A one-dimensional cluster A₂B₂C with contact forces

The real line holds two bosons A of mass 2, two bosons B of mass 9 and a fixed centre C. H = Σpᵢ²/2mᵢ + Σgᵢⱼδ(xᵢ − xⱼ) over ten pairs (ħ = 1), where g(AA) = −1, g(AB) = −1, g(AC) = −1, g(BB) = −1 and g(BC) = 0. Is A₂B₂C stable, and where is the bottom E of its spectrum?

Decimal bounds, including those on the margin of stability, are rounded outwards (lower ones down, upper ones up). Percentages come from the printed bounds.

A pair of reduced mass μ has the cusp exp(−κ|x|), with κ = −μg: κ(AA) = 1 × 1 = 1, κ(AB) = 1 × 18/11 = 18/11, κ(AC) = 1 × 2 = 2, κ(BB) = 1 × 9/2 = 9/2 and κ(BC) = 0 × 9 = 0. So A₂ is bound at −½ × 1 × 1 = −1/2, AB is bound at −½ × 18/11 × 1 = −9/11, AC is bound at −½ × 2 × 1 = −1 and B₂ is bound at −½ × 9/2 × 1 = −9/4.

Share each particle's kinetic energy equally among its attractive pairs (four for A, three for B), which then have reduced masses μ(AA) = 4, μ(AB) = 216/35, μ(AC) = 8 and μ(BB) = 27/2. That gives E ≥ −Σμg²/2 = −4073/140 ≥ −29.0929.

Barta: E is at least the least Hψ/ψ of any positive ψ. The product ψ of the ten cusps cancels every δ, and decays in each gap at the rate a = Σκ of the pairs spanning it. With vᵢ = −∂ᵢ ln ψ/mᵢ, the 16 orderings up to reflection have
ordering | a | v | Hψ/ψ = −Σ½mv² | probability, rounded to sum to 1
AABBC | 69/11, 116/11, 259/22, 4 | −69/22, −47/22, −3/22, 19/22, 0 | −785/44 | 0.0638
AABCB | 69/11, 116/11, 259/22, 171/22 | −69/22, −47/22, −3/22, 0, 19/22 | −785/44 | 0.0328
AACBB | 69/11, 116/11, 72/11, 171/22 | −69/22, −47/22, 0, −3/22, 19/22 | −785/44 | 0.0591
ABABC | 69/11, 237/22, 259/22, 4 | −69/22, −1/2, −1/2, 19/22, 0 | −641/44 | 0.0625
ABACB | 69/11, 237/22, 259/22, 171/22 | −69/22, −1/2, −1/2, 0, 19/22 | −641/44 | 0.0322
ABBAC | 69/11, 237/22, 69/11, 4 | −69/22, −1/2, 1/2, 25/22, 0 | −6475/484 | 0.1173
ABBCA | 69/11, 237/22, 69/11, 69/11 | −69/22, −1/2, 1/2, 0, 69/22 | −10611/484 | 0.0748
ABCAB | 69/11, 237/22, 237/22, 171/22 | −69/22, −1/2, 0, 3/2, 19/22 | −729/44 | 0.0351
ABCBA | 69/11, 237/22, 237/22, 69/11 | −69/22, −1/2, 0, 1/2, 69/22 | −10611/484 | 0.0218
ACABB | 69/11, 69/11, 72/11, 171/22 | −69/22, 0, −3/22, −3/22, 19/22 | −585/44 | 0.0993
ACBAB | 69/11, 69/11, 237/22, 171/22 | −69/22, 0, −1/2, 3/2, 19/22 | −729/44 | 0.0603
BAABC | 171/22, 237/22, 259/22, 4 | −19/22, −3/2, −1/2, 19/22, 0 | −4459/484 | 0.0504
BAACB | 171/22, 237/22, 259/22, 171/22 | −19/22, −3/2, −1/2, 0, 19/22 | −4459/484 | 0.0260
BABAC | 171/22, 237/22, 69/11, 4 | −19/22, −3/2, 1/2, 25/22, 0 | −353/44 | 0.0946
BACAB | 171/22, 237/22, 237/22, 171/22 | −19/22, −3/2, 0, 3/2, 19/22 | −5427/484 | 0.0142
BBAAC | 171/22, 72/11, 69/11, 4 | −19/22, 3/22, 3/22, 25/22, 0 | −19/4 | 0.1558
The least value, in ABBCA and ABCBA, proves E ≥ −10611/484 ≥ −21.9236. The probabilities go as 1/Πa, halved for ABCBA and BACAB with no separate mirror image, and averaging with their unrounded values gives E ≤ −13.1077.

The v need not be a gradient. Squaring ∂ᵢ + mᵢvᵢ proves E ≥ −max Σ½mv² whenever the separation speeds of two neighbours, before and after their exchange, add up to at least −2g: 2 for AA, 2 for AB, 2 for AC, 2 for BB and 0 for BC. The centre C keeps v = 0. The optimum rounds to this, with v reversed and negated in mirror images.
ordering | v | Σ½mv²
AABBC | −2.99, −1.99, −0.28, 0.72, 0 | 15.5858
AABCB | −3.02, −2.02, −0.1, 0, 0.72 | 15.5786
AACBB | −2.89, −1.89, 0, −0.1, 0.9 | 15.6142
ABABC | −2.9, −0.89, −0.6, 0.84, 0 | 15.50965
ABACB | −3.02, −0.78, −0.7, 0, 0.84 | 15.5234
ABBAC | −3.18, −1.08, −0.08, 0.48, 0 | 15.6204
ABBCA | −2.66, −0.58, 0.42, 0, 2.48 | 15.5336
ABCAB | −2.74, −0.52, 0, 1.3, 1.07 | 15.56645
ABCBA | −2.65, −0.42, 0, 0.42, 2.65 | 15.6326
ACABB | −2.69, 0, 0.11, 0.32, 1.32 | 15.5498
ACBAB | −2.51, 0, −0.52, 1.27, 1.19 | 15.50225
BAABC | −1.46, −1.47, −0.47, 0.9, 0 | 15.619
BAACB | −1.4, −1.64, −0.64, 0, 0.9 | 15.5642
BABAC | −1.64, −1.74, −0.12, 0.51, 0 | 15.4557
BACAB | −1.14, −1.36, 0, 1.36, 1.14 | 15.3956
BBAAC | −1.69, −0.69, −0.31, 0.69, 0 | 15.5671
In ABBCA, for instance, AB has 2.08 − 0.08 = 2 with BABCA, BB has 2 × 1 = 2, BC has −0.42 + 0.42 = 0 with ABCBA and CA has 2.48 − 0.48 = 2 with ABBAC. Hence E ≥ −15.6326.

For an upper bound, let the rate in a gap depend freely on the two groups that it separates: a = 5.6 for A–AB₂C, 9.8 for B–A₂BC, 9.2 for C–A₂B₂, 9.8 for A₂–B₂C, 12.4 for AB–ABC, 10.6 for AC–AB₂, 10.7 for B₂–A₂C and 13.8 for BC–A₂B.
ordering | probability | v | Σ½mv² | contacts Σga
AABBC | 0.0745 | −2.8, −2.1, −4/9, 23/45, 0 | 14.31 | −5.6 − 9.8 − 13.8 = −29.2
AABCB | 0.0700 | −2.8, −2.1, −4/9, 0, 49/45 | 18.47 | −5.6 − 9.8 = −15.4
AACBB | 0.0903 | −2.8, −2.1, 0, 0.1, 49/45 | 17.63 | −5.6 − 9.8 − 9.8 = −25.2
ABABC | 0.0589 | −2.8, −34/45, −0.7, 23/45, 0 | 12.07 | −5.6 − 12.4 − 13.8 = −31.8
ABACB | 0.0553 | −2.8, −34/45, −0.7, 0, 49/45 | 16.23 | −5.6 − 12.4 − 13.8 = −31.8
ABBAC | 0.0767 | −2.8, −34/45, 0.2, 0.7, 0 | 11.08 | −5.6 − 12.4 − 10.6 − 9.2 = −37.8
ABBCA | 0.1260 | −2.8, −34/45, 0.2, 0, 2.8 | 18.43 | −5.6 − 12.4 − 5.6 = −23.6
ABCAB | 0.0615 | −2.8, −34/45, 0, 1.3, 49/45 | 17.43 | −5.6 − 12.4 − 9.8 = −27.8
ABCBA | 0.0539 | −2.8, −34/45, 0, 34/45, 2.8 | 20.82 | −5.6 − 5.6 = −11.2
ACABB | 0.0834 | −2.8, 0, −0.05, 0.1, 49/45 | 13.22 | −5.6 − 10.6 − 10.7 − 9.8 = −36.7
ACBAB | 0.0720 | −2.8, 0, −0.2, 1.3, 49/45 | 15.05 | −5.6 − 12.4 − 9.8 = −27.8
BAABC | 0.0337 | −49/45, −1.3, −0.7, 23/45, 0 | 8.691 | −9.8 − 12.4 − 13.8 = −36
BAACB | 0.0316 | −49/45, −1.3, −0.7, 0, 49/45 | 12.85 | −9.8 − 12.4 − 13.8 = −36
BABAC | 0.0438 | −49/45, −1.3, 0.2, 0.7, 0 | 7.696 | −9.8 − 12.4 − 10.6 − 9.2 = −42
BACAB | 0.0176 | −49/45, −1.3, 0, 1.3, 49/45 | 14.05 | −9.8 − 12.4 − 12.4 − 9.8 = −44.4
BBAAC | 0.0508 | −49/45, −0.1, 0.05, 0.7, 0 | 5.873 | −9.8 − 10.7 − 10.6 − 9.2 = −40.3
The unrounded entries give E ≤ −14.7353, and sums of 3, 8 and 24 such functions, with identical particles told apart and then symmetrized, give −14.7784, −14.9667 and −15.0285 (3.5 s).

Against E ≤ −15.0285, relative gaps are 94% for shared kinetic energy, 46% for Barta and 3.5% for the unrounded v, whose bound is −15.5594 (20 ms). Uncertified, the optimum's multipliers (and the trial state) give probability 0.165 (0.132) to ABBCA, 0.115 (0.100) to AACBB and 0.073 (0.083) to ACABB, the trial state's three likeliest orderings, while ⟨δ⟩ is 2.86 (2.75) for AA, 3.63 (3.48) for AB, 4.03 (3.76) for AC, 5.67 (5.70) for BB and 3.79 (4.36) for BC.

The same bound on the fragments gives thresholds of at least −9.7289 for C + A₂B₂, at least −7.4236 for A + AB₂C, at least −7.2196 for B + A₂BC, at least −6.0170 for AC + AB₂, at least −5.6300 for B₂ + A₂C, at least −3.3629 for AB + ABC, at least −2.8572 for BC + A₂B and at least −2.7501 for A₂ + B₂C. So A₂B₂C is stable, by at least 5.2996, or about 35% of |E|.